The ³H terms of f⁴ with a reversed quadrupole force: a test of Hund's first rule by pair counting

Four electrons occupy the 14 states of one l = 3 shell, without spin–orbit coupling. They interact with the Slater–Condon parameters F₂ = −20, F₄ = 9 and F₆ = 1 (F₂ = F²/225, F₄ = F⁴/1089, F₆ = F⁶/7361.64, and F⁰ is dropped). Bound E, the lowest of the four ³H terms, and compare it with the term that Hund's rules pick.

After allowing for any numerical error, bounds are rounded outwards (lower ones down, upper ones up). Gaps and percentages come from the printed numbers.

H = Σ V_λ n_λ, where n_λ counts the pairs of orbital angular momentum λ, and the V_λ for λ = 0, 1, … are
¹S: 60 F₂ + 198 F₄ + 1716 F₆ = 2298
³P: 45 F₂ + 33 F₄ − 1287 F₆ = −1890
¹D: 19 F₂ − 99 F₄ + 715 F₆ = −556
³F: −10 F₂ − 33 F₄ − 286 F₆ = −383
¹G: −30 F₂ + 97 F₄ + 78 F₆ = 1551
³H: −25 F₂ − 51 F₄ − 13 F₆ = 28
¹I: 25 F₂ + 9 F₄ + F₆ = −418
Hund's term ⁵I occurs once and contains the determinant with m = 3, 2, 1, 0 up. That has n₁ = 3/7, n₃ = 5/3 and n₅ = 82/21, so E(⁵I) = −1339.

Minimizing ⟨H⟩ over mean n_λ ≥ 0, under conditions that every state obeys, bounds E from below. Of the 6 pairs, spin 1 makes Y = n₁ + n₃ + n₅ = S(S + 1)/2 + 3·4·2/8 = 4 triplets. L = 5 fixes X = 2 n₁ + 6 n₂ + 12 n₃ + 20 n₄ + 30 n₅ + 42 n₆ at 30 + 4·2·12 = 126. So E ≥ −6067, at n₁ = 39/14, n₅ = 17/14 and n₆ = 2. The squares of the charge and spin multipoles of rank k ≤ 6 can't be negative: G_k = 4 + 2 Σ R_k n_λ ≥ 0 and G′_k = 12 + 2 (Σ_(λ odd) − 3 Σ_(λ even)) R_k n_λ ≥ 0, with the 6j symbol R_k = 7(−1)^λ{3 3 λ; 3 3 k}. With v particles unpaired (the seniority), the quasi-spin Casimir gives n₀ = (4 − v)(12 − v)/28. The levels divide into 1 with v = 2 and 3 with v = 4, so n₀ ≤ 5/7.

Each step imposes the violated condition that raises the bound most.
1. G′₁ = 12 + (36 n₀ − 11 n₁ + 27 n₂ − 6 n₃ + 6 n₄ + 3 n₅ − 27 n₆)/6 is −1.5 there. Imposing G′₁ ≥ 0 gives E ≥ −5776, at n₁ = 21/8, n₂ = 1/8, n₅ = 11/8 and n₆ = 15/8. In its place, G₆ (which was −0.19) would give −5902.
Now all 12 hold. The linear program's multipliers give a certificate, in which no term after the first is negative in this sector. Using Σ n_λ = 6,
H = −5776 + 2877 n₀ + 822 n₃ + (6160/3) n₄ + 194 G′₁ + 104 (Y − 4) + (157/3) (X − 126) ≥ −5776.

The best ³H vector in 11 determinants, with n_λ ≈ 0.08, 1.47, 0.46, 0.89, 0.04, 1.64, 1.42, gives E ≤ −3667. Its excess of 2109 over −5776 comes from the certificate's terms (multiplier times value in the unrounded state), led by 194·5.43 for G′₁ (50%), 822·0.889 for n₃ (35%), 2877·0.0813 for n₀ (11%) and (6160/3)·0.0437 for n₄ (4%). The linear program (2 ms) leaves a gap of 91% of 2328, that vector's distance to ⁵I. For O cubic in the fermion operators, O†O + OO† ≥ 0 has no three-body part. These T1 and T2 conditions (90 ms) raise the bound to −4706 (gap 45%).
So −3367 ≤ E − E(⁵I) ≤ −2328, with the lower bound from the run with T1 and T2, whose own certificate isn't printed. The trial state proves that ⁵I isn't the ground term.

Lower and upper bounds on the lowest term of each of these types, measured from ⁵I:
term | how many | linear program | + T1, T2 | at most
³P | 3 | −5220 | −4460 | −3009
³D | 2 | −5126 | −4355 | −2724
³F | 4 | −4986 | −4145 | −1385
³G | 3 | −4798 | −3807 | −1675
³H | 4 | −4437 | −3367 | −2328
³I | 2 | −3809 | −2825 | −1537
³K | 2 | −2947 | −2179 | −781
³L | 1 | −1851 | −1334 | 1479
³M | 1 | −618 | 196 | 879